First hole band in a continuum model of twisted bilayer WSe₂ at 3.7°, with a 2 meV bias

Take a moiré period of 5.1 nm and a mass of 0.43 mₑ, rounded so that a wave p = (h, j), in reciprocal vectors 60° apart, costs 179|p|² = 179(h² + hj + j²) meV. Summing over g = (1, 0), (−1, 1), (0, −1), and with illustrative couplings, one valley's holes see −16 Σ cos(g·r + 75°) + 1 in layer 1 and −16 Σ cos(g·r − 75°) − 1 in layer 2. Tunnelling out of layer 2 multiplies by −13 Σ exp(iq·r), over q = (−1/3, −1/3), (2/3, −1/3), (−1/3, 2/3). Bloch vector k has p = k + G + K in layer 1 and k + G − K in layer 2, with K = (1/3, 1/3). G is any reciprocal vector. With bands E₁(k) ≤ E₂(k) ≤ …, bound the first one's width W and the gap Δ = min E₂ − max E₁, and test whether the band is topological.

Bounds not marked as approximate are rounded outwards (lower ones down, upper ones up), scaled squared distances up and margins down. Percentages and bounds on W and Δ come from the printed numbers.

The potential is at least −35 and the tunnelling at most 39 in norm, so H ≥ 179|p|² − 74. Using that on the waves beyond a cutoff, in the Schur complement, gives a lower matrix to set against Ritz's. At Γ and ±K, combine each wave with its turns by 120°, which takes (1, 0) to (−1, 1), and by 240°, weighted by 1, ωᵐ and ω²ᵐ, with ω = exp(2πi/3). H conserves this rotation index m, and the waves with |p|² ≤ 1/3 give these small matrices:

k | m | layer: diagonal entry | size of coupling | lowest level ≤ | with more waves
Γ | 0 | 1: 179/3 + 1 − 16 cos 75° ≈ 56.53; 2: 179/3 − 1 − 16 cos 75° ≈ 54.53 | 26 | 29.6 | [27.8, 27.9]
Γ | 1 | 1: 179/3 + 1 − 16 cos 195° ≈ 76.12; 2: 179/3 − 1 − 16 cos 195° ≈ 74.12 | 13 | 62.1 | [57.3, 57.4]
Γ | 2 | 1: 179/3 + 1 − 16 cos 315° ≈ 49.35; 2: 179/3 − 1 − 16 cos 315° ≈ 47.35 | 13 | 35.4 | [34.9, 35.0]
K | 0 | 1: 179/3 + 1 − 16 cos 75° ≈ 56.53; 2: −1 | 13√3 | −8.7 | [−11.0, −10.9]
K | 1 | 1: 179/3 + 1 − 16 cos 315° ≈ 49.35 | – | 49.4 | [45.9, 46.0]
K | 2 | 1: 179/3 + 1 − 16 cos 195° ≈ 76.12 | – | 76.2 | [70.6, 70.7]
−K | 0 | 1: 1; 2: 179/3 − 1 − 16 cos 75° ≈ 54.53 | 13√3 | −7.2 | [−9.5, −9.4]
−K | 1 | 2: 179/3 − 1 − 16 cos 315° ≈ 47.35 | – | 47.4 | [44.0, 44.1]
−K | 2 | 2: 179/3 − 1 − 16 cos 195° ≈ 74.12 | – | 74.2 | [68.7, 68.8]

In the whole zone |k| ≤ 1/√3, and one lower matrix serves for all levels below 47 if the omitted waves lie higher:

waves | omitted waves at least | upper − lower for E₁ and E₂ at the corners
24 | 179(√(13/3) − 1/√3)² − 74 ≈ 331 | up to about 0.16
42 | 179(√(19/3) − 1/√3)² − 74 ≈ 599 | up to about 0.00079

The rotations and a mirror with complex conjugation leave 1/6 of the zone, a triangle with corners Γ = (0, 0), K′ = (2/3, −1/3) and K = (1/3, 1/3) (K′ is equivalent to −K). Cut it into cells, and let μ ≤ E₁ be the lower matrix's least eigenvalue. For any point c, μ − 179|k − c|² is concave in k, so its least value at the corners bounds the whole cell. With rounded entries, four triangles give E₁ ≥ −17.0:

corners | μ there | c | 179 × squared distance to c | least difference
Γ, (1/3, −1/6), (1/6, 1/6) | 27.8, 2.0, 0.9 | (0.24, 0.01) | 10.8, 4.2, 3.3 | −2.4
(1/6, 1/6), (1/3, −1/6), K | 0.9, 2.0, −11.0 | (0.33, 0.16) | 4.6, 19.0, 5.5 | −17.0
(1/3, −1/6), (1/2, 0), K | 2.0, −4.3, −11.0 | (0.33, 0.16) | 19.0, 4.9, 5.5 | −17.0
(1/3, −1/6), K′, (1/2, 0) | 2.0, −9.5, −4.3 | (0.61, −0.22) | 11.6, 1.8, 6.5 | −11.3

From above, freeze each cell's lowest state at its centre. Its energy is convex in k, so the corners prove E₁ ≤ 33.0:

corners | frozen state's energy there
Γ, (1/6, −1/12), (1/6, 1/6) | 33.0, 20.9, 6.3
(1/6, −1/12), (1/3, −1/6), (1/6, 1/6) | 17.6, 7.3, 12.4
(1/6, 1/6), (1/3, −1/6), K | 1.9, 22.5, −6.4
(1/3, −1/6), K′, K | 6.2, 2.3, 21.4

E₂ is bounded from below like E₁, after adding to the lower matrix a large multiple of the projector on the centre's lowest state, which has rank one. Conversely, E₁ ≤ −10.947 at K, E₁ ≥ 27.810 at Γ and E₂ ≤ 21.662 at about (0.504, −0.008), found by the bisection below, so Δ ≤ −6.148 and W ≥ 38.757. The slack is the distance to that, as a share of it. Now bisect the worst cell repeatedly, each half keeping its parent's bound if that is better. Here the corner values and distances aren't rounded.

triangles, at most | min E₁ ≥ | max E₁ ≤ | min E₂ ≥ | W ≤ | slack | time
4 | −16.6 | 33.0 | 16.7 | 49.6 | 28% | 92 ms
16 | −10.963 | 27.818 | 20.467 | 38.781 | 0.062% | 0.4 s
64 | −10.963 | 27.818 | 21.661 | 38.781 | 0.062% | 0.9 s

So 38.757 ≤ W ≤ 38.781 and −6.157 ≤ Δ ≤ −6.148 meV. The bands overlap in energy, so these bounds don't show that band 1 is separate, or decide its Chern number.

As the phase varies from its 75°, these are the lowest state's m and the least margin by which it lies below the next:

phase | Γ | K | −K
10° | 0, by 36 | 0, by 65 | 0, by 63
40° | 0, by 24 | 0, by 67 | 0, by 64
70° | 0, by 9.7 | 0, by 58 | 0, by 54
100° | 2, by 4.3 | 0, by 51 | 0, by 48
130° | 2, by 13 | 0, by 50 | 0, by 46
160° | 2, by 8.9 | 0, by 53 | 0, by 49

So bands 1 and 2 touch at Γ between 70 and 100°.